A Landau-level droplet of four spin-polarized fermions at L = 13 with second-level Coulomb repulsion: bounds from smaller clusters

Four spin-polarized fermions in the plane are restricted to one Landau level, with orbitals of angular momentum 0, 1, 2, … and total angular momentum L = 13, which leaves 11 states. A pair of relative angular momentum m (odd) has the energy V_m = [(2m − 1)!!/(2m)!!] (8m − 3)(8m − 11)/[16(2m − 1)(2m − 3)], which is 1/r in the n = 1 level, scaled. Bound the least interaction energy E.

Bounds are rounded outwards (lower ones down, upper ones up), the certificate's constant down, and the first term of each S(x) up. Gaps come from the printed numbers.

The energy is Σ V_m n_m, where n_m ≥ 0 is the mean number of pairs with that m, so conditions on the n_m bound it from below. The m of the 6 pairs sum to 4/2 times the part of L that isn't in the centre of mass, so Σ m n_m ≤ 4·13/2 = 26, a mean m ≤ 13/3. The optimum, on the convex hull of V_m, is n₃ = 2 and n₅ = 4, with V₃ = 91/256 and V₅ = 1073/4096, so E ≥ 2·(91/256) + 4·(1073/4096) → 1.758.

The guiding-centre structure factor at wave number √x is a mean square. Averaged over directions, that says S(x) = 2 exp(x/2) + Σ n_m L_m(x) ≥ 0, with Laguerre's L_m. With the first term rounded up, that optimum has S(0.8) ≈ 2.99 + 2·(−0.525) + 4·(−0.571) ≈ −0.3. Imposing it at 19 points up to x = 5 gives 1.769, at n₁ ≈ 0.519, n₃ ≈ 0.962 and n₅ ≈ 4.52 (rounded afterwards). The rounded certificate is V_m ≥ 0.50201 − 0.044 m + 0.035 L_m(0.7) for m = 1, 3, …, 13, so E ≥ 6·0.50201 − 0.044·26 − 0.035·2.84 ≥ 1.768. The unrounded certificate, which isn't printed, proves the stronger 1.769.

Clusters give another bound. Let e_k(M) be the least energy of k particles with angular momentum M. Any k of the four have the same energy per pair as the whole, and a mean internal M ≤ 13(k − 1)/3, so the lower convex hull of e_k over all M ≤ 13 bounds that energy. Only M near the mean are listed, but the hull also takes in the others, bounded by diagonalization or by the hull for k − 1.
k = 3, mean M ≤ 26/3: for M = 4 to 13, e₃ ≥ 1.3212, 1.1699, 1.0775, 1.0704, 0.9849, 0.8801, 0.8801, 0.8495, 0.7437, 0.7437. The one internal state at M = 6 has (9 V₁ + 30 V₃ + 9 V₅)/16. The hull rests on M = 6 and 9, so E ≥ (6/3)·[(1/9)·1.0775 + (8/9)·0.8801] ≥ 1.804.

From above, the best single configuration, in the orbitals 1, 3, 4, 5, has n₁, n₃, …, n₁₃ ≈ 1.91, 1.14, 1.47, 0.98, 0.49, 0, 0 and, from all its unrounded n_m, E ≤ 1.997. Diagonalization gives 1.48, 1.07, 1.78, 1.31, 0.36, 0.001, 0 and E ≤ 1.896.
bound | largest matrix | E ≥ | gap/1.896 | time
pairs | 1 | 1.758 | 7.3% | –
pairs and S(x) | 1 | 1.769 | 6.7% | 2 ms
k = 3 | 14 | 1.804 | 4.9% | 10 ms

For L = 10 to 15, the best of these methods, rerun at each L, put E in [2.067, 2.100], [1.979, 2.100], [1.891, 1.983], [1.804, 1.896], [1.729, 1.807], [1.669, 1.807].